Bounds on the charge gap of a C₁₄H₁₄ non-Kekulé diradical with one hexagon in the Hubbard model

The molecule is C₁₄H₁₄, with the SMILES [CH2]C(=C)C1=C([CH2])C(=C)C(=C)C(=C)C1=C. Its 14 carbons, numbered in that order, have one π orbital each, and the 14 bonds are 1–2–3, 4–5–6, 7–8, 9–10, 11–12, 13–14, 2–4, 4–13, 5–7, 7–9, 9–11 and 11–13. The Hamiltonian is H = −t Σ hᵢⱼ + U Σ nᵢ↑nᵢ↓, where hᵢⱼ = Σσ (c†ᵢσ cⱼσ + h.c.) hops along a bond. Here t = 1 and U = 1.5, so energies are in units of t.

E(N) is the lowest energy of this finite lattice model with N π electrons and any spin. We bound Δ = E(15) + E(13) − 2E(14), the model's ionization energy less its electron affinity.

Bounds are rounded outwards (lower ones down, upper ones up). Differences and percentages come from the printed numbers.

The Hückel levels are ±2.4466, ±1.8207, ±1.6180, ±1.2072, ±0.6180, ±0.4920 and 0 (twice), so 14 free electrons leave an open shell, with two in the two orbitals at 0. The graph is bipartite, so particle–hole symmetry gives E(15) = E(13) + 1.5.

energy | N = 13 | N = 14 | N = 15 | second difference
free electrons | −16.4050 | −16.4050 | −16.4050 | 0.0000
least interaction energy | 0 | 0 | 1.5 | 1.5
best determinant found (upper bounds) | −12.060 | −11.596 | −10.560 | 0.572
matrix-product state (upper bounds) | −12.656 | −12.141 | −10.986 | 0.640

To prove Δ > 0, lower bounds on E(13) and E(15) must add up to more than 2×(−12.141) = −24.282. For each N we minimize ⟨H⟩ over moments for which ⟨A†B⟩ is a positive semidefinite matrix and ⟨A†(Σnᵢ − N)⟩ = 0, averaging over the four permutations of the atoms that preserve H, and verify the dual solution in interval arithmetic. For N = 13 and 15 every multiplet has a member with total Sᶻ = ½, so that is fixed too. Rung 0 draws A and B from 1, cᵢσ, nᵢ, nᵢ↑nᵢ↓, cᵢ↑cᵢ↓ and the spins Sᵢ, and each later rung adds a family, all together with adjoints, spin-rotated images and i ↔ j.

rung | added | most moments | seconds | E(13) ≥ | E(14) ≥ | E(15) ≥ | Δ ≥ | Δ ≤
0 | – | 623 | 1.9 | −16.406 | −16.406 | −14.906 | −7.030 | 9.170
1 | nᵢ↓cᵢ↑ on the 14 atoms | 895 | 2.6 | −13.219 | −12.702 | −11.719 | −0.656 | 1.762
2 | Sᶻᵢcⱼ↑ + S⁻ᵢcⱼ↓ on the 14 bonds | 1863 | 12 | −12.895 | −12.352 | −11.395 | −0.008 | 1.062
3 | Sᶻᵢcₖ↑ + S⁻ᵢcₖ↓ on the 21 pairs i, k two bonds apart | 4440 | 90 | −12.785 | −12.268 | −11.285 | 0.212 | 0.894

Rung 3 is the first to prove Δ > 0. By the last, 14 electrons are favoured over both 13 and 15 for every chemical potential between −12.141 + 12.785 = 0.644 and −11.285 + 12.141 = 0.856. The last brackets on the three energies are 0.129, 0.127 and 0.299 wide, which makes that on Δ 0.682 wide, or 107% of the trial states' |Δ|.

Rung 2 gives these bounds when it is told less about the sector.

rung 2 with | E(13) ≥ | E(14) ≥ | E(15) ≥ | Δ ≥ | Δ ≤
no condition on Sᶻ | −12.922 | −12.352 | −11.422 | −0.062 | 1.062
only ⟨Σnᵢ⟩ = N | −12.922 | −12.352 | −11.422 | −0.062 | 1.062

These are some of the last rung's uncertified moments, with the symmetry-averaged trial states' in brackets.

moment | N = 13 | N = 14 | N = 15
⟨n₁⟩ | 0.925 (0.932) | 1.000 (1.000) | 1.075 (1.401)
⟨n₂⟩ | 0.953 (0.964) | 1.000 (1.000) | 1.047 (1.107)
⟨n₄⟩ | 0.824 (0.748) | 1.000 (1.000) | 1.176 (1.011)
⟨n₅⟩ | 0.938 (0.939) | 1.000 (1.000) | 1.062 (1.013)
⟨n₆⟩ | 0.855 (0.807) | 1.000 (1.000) | 1.145 (1.020)
⟨n₇⟩ | 0.980 (0.996) | 1.000 (1.000) | 1.020 (1.001)
⟨n₈⟩ | 0.947 (0.975) | 1.000 (1.000) | 1.053 (1.005)
Σ⟨nᵢ↑nᵢ↓⟩ | 1.929 (2.080) | 2.327 (2.415) | 2.929 (3.175)

For other values of U rung 2 gives:

U | E(13) | E(14) | E(15) | Δ ≥ | trial Δ | Δ ≤
1 | [−13.890, −13.759] | [−13.548, −13.412] | [−12.890, −12.641] | 0.044 | 0.424 | 0.696
2 | [−12.040, −11.675] | [−11.298, −10.995] | [−10.040, −9.675] | −0.090 | 0.640 | 1.246
4 | [−9.603, −8.834] | [−8.197, −7.621] | [−5.603, −4.834] | 0.036 | 1.574 | 2.726
8 | [−7.189, −6.118] | [−5.015, −4.386] | [0.811, 1.882] | 2.394 | 4.536 | 5.794
16 | [−5.434, −4.329] | [−2.699, −2.286] | [10.566, 11.674] | 9.704 | 11.917 | 12.743